Weighted Anderson clusters for the spin-(1, 3/2) Heisenberg chain with biquadratic exchange

Each cell n ∈ ℤ has spins aₙ and bₙ of lengths 1 and 3/2 (ħ = 1), and

H = Σₙ [aₙ·bₙ + bₙ·aₙ₊₁ − 0.2 [(aₙ·bₙ)² + (bₙ·aₙ₊₁)²]].

Bound the ground-state energy per cell, e, by sharing each coupling among its copies in a finite cluster, equally and then optimally.

Gaps come from the printed, rounded bounds.

If the translates of K add up to H, then e is at least K's lowest level. All bounds are verified and rounded outwards. On the consecutive sites b₁, a₂, b₂, equal shares give

K = a₂·b₂ + b₁·a₂ − (1/5) [(a₂·b₂)² + (b₁·a₂)²].

For total spin 2, with b₁ + a₂ of length ½, 3/2 or 5/2, the matrix is [[−24/5, 57√10/100, −3√35/50], [57√10/100, −54/25, 39√14/100], [−3√35/50, 39√14/100, −21/25]]. The sectors of K begin at −2.4 for total spin 0 (1 multiplet), −4.417 for 1 (3), −(57 + 3√417)/20 ≈ −5.9131 for 2 (3), −1.5 for 3 (2) and 2.1 for 4 (1). So e ≥ −5.914.

On the consecutive sites b₁, a₂, b₂, a₃, b₃ (written b₁…b₃), equal shares give

K = (1/2) (a₂·b₂ + a₃·b₃ + b₁·a₂ + b₂·a₃) − (1/10) [(a₂·b₂)² + (a₃·b₃)² + (b₁·a₂)² + (b₂·a₃)²].

The lowest sectors of K begin at −4.881 for total spin ½ (15 multiplets), −5.394 for 3/2 (24), −5.8175 for 5/2 (24) and −4.047 for 7/2 (18). So e ≥ −5.818.

The lowest multiplet has ⟨a₂·b₂⟩ = −1.83 and ⟨a₃·b₃⟩ = −2.08; ⟨b₁·a₂⟩ = −2.08 and ⟨b₂·a₃⟩ = −1.83; ⟨(a₂·b₂)²⟩ = 4.48 and ⟨(a₃·b₃)²⟩ = 5.05; ⟨(b₁·a₂)²⟩ = 5.05 and ⟨(b₂·a₃)²⟩ = 4.48. To first order, moving part of a positive coupling to a copy with a higher mean, or of a negative coupling to a copy with a lower mean, raises the level, though the joint optimum need not follow this for every copy. Optimizing and rounding gives

K = 0.46 a₂·b₂ + 0.54 a₃·b₃ + 0.54 b₁·a₂ + 0.46 b₂·a₃ − 0.16 (a₂·b₂)² − 0.04 (a₃·b₃)² − 0.04 (b₁·a₂)² − 0.16 (b₂·a₃)².

The lowest sectors of K begin at −4.973 for total spin ½, −5.408 for 3/2, −5.79301 for 5/2 and −4.192 for 7/2. So e ≥ −5.794. This cluster's −5.793 in the table below uses the shares before rounding.

Matrix-product states of bond dimension χ give e ≤ −5.480 (χ = 2), −5.663 (χ = 4) and −5.693 (χ = 8 to 48). For 8 of the 12 clusters tried, picked by their results, the table has the lower bound with equal shares, that level's total spin, and the bound with optimized shares. A gap is the distance to −5.693 as a fraction of that bound's depth below the infinite-temperature energy of −1.

cluster | spins | states | equal shares | total spin | gap | optimized | gap | time
b₁a₂b₂ | 3 | 48 | −5.914 | 2 | 4.7% | −5.914 | 4.7% | 0.01 s
a₁…b₂ | 4 | 144 | −6.099 | 1 | 8.7% | −5.910 | 4.6% | 0.04 s
b₁…b₃ | 5 | 576 | −5.818 | 5/2 | 2.7% | −5.793 | 2.1% | 0.07 s
a₁…b₃ | 6 | 1728 | −5.951 | 3/2 | 5.5% | −5.790 | 2.1% | 0.2 s
a₁…a₄ | 7 | 5184 | −6.116 | ½ | 9.0% | −5.789 | 2.0% | 0.4 s
b₁…b₄ | 7 | 6912 | −5.778 | 3 | 1.8% | −5.751 | 1.2% | 1 s
a₁…b₄ | 8 | 20736 | −5.886 | 2 | 4.1% | −5.748 | 1.2% | 4 s
b₁…a₅ | 8 | 20736 | −5.886 | 2 | 4.1% | −5.748 | 1.2% | 3 s

So −5.748 ≤ e ≤ −5.693. The lower bound comes from the row a₁…b₄, by a separate certificate that is not printed. The cluster a₁…a₄, which cuts b₀·a₁, (b₀·a₁)² on the left and a₄·b₄, (a₄·b₄)² on the right, leaves an optimized gap of 0.096, which is 1.7 times the 0.058 of b₁…b₄, which cuts a₁·b₁, (a₁·b₁)² on the left and b₄·a₅, (b₄·a₅)² on the right. On a₁…b₃ optimizing gains 0.161. With the rest kept equal, reweighting aₙ·bₙ and bₙ·aₙ₊₁ alone recovers 96% of the unrounded gain; (aₙ·bₙ)² and (bₙ·aₙ₊₁)² alone, 80% (separate gains need not add up).

On b₁…a₅, the rounded shares below, listed from left to right, prove e ≥ −5.749. This cluster's −5.748 in the table above uses the shares before rounding. At the optimum, some state of the lowest level gives all copies of a term one mean. The means are uncertified.

term | copies' means at equal shares | new shares | common mean at the optimum | trial state
aₙ·bₙ | −2.04, −2.12, −2.00 | 0.2, 0.46, 0.34 | −1.944 | −1.919
bₙ·aₙ₊₁ | −1.88, −1.65, −1.77, −2.33 | 0.29, 0.49, 0.23, −0.01 | −1.931 | −1.919
(aₙ·bₙ)² | 4.94, 5.12, 4.76 | −0.1, −0.09, −0.01 | 4.696 | 4.639
(bₙ·aₙ₊₁)² | 4.59, 4.14, 4.26, 5.68 | 0, −0.08, −0.1, −0.02 | 4.668 | 4.639

Periodic rings have the uncertified energies per cell −5.9036 for 2 cells (below [−5.748, −5.693]), −5.7506 for 3 (below) and −5.7138 for 4 (inside).

With coupling J on (aₙ·bₙ)² and (bₙ·aₙ₊₁)², the cluster b₁…b₃ has these rounded best shares. The upper bounds use χ ≤ 16.

J | equal-share bound | shares of aₙ·bₙ | bₙ·aₙ₊₁ | (aₙ·bₙ)² | (bₙ·aₙ₊₁)² | e ≥ | e ≤
−0.1 | −4.870 | 0.5, 0.5 | 0.5, 0.5 | −0.08, −0.02 | −0.02, −0.08 | −4.853 | −4.771
−0.3 | −6.776 | 0.42, 0.58 | 0.58, 0.42 | −0.24, −0.06 | −0.06, −0.24 | −6.744 | −6.625
−0.4 | −7.743 | 0.4, 0.6 | 0.6, 0.4 | −0.3, −0.1 | −0.1, −0.3 | −7.702 | −7.564
−0.6 | −9.691 | 0.3, 0.7 | 0.7, 0.3 | −0.5, −0.1 | −0.1, −0.5 | −9.631 | −9.456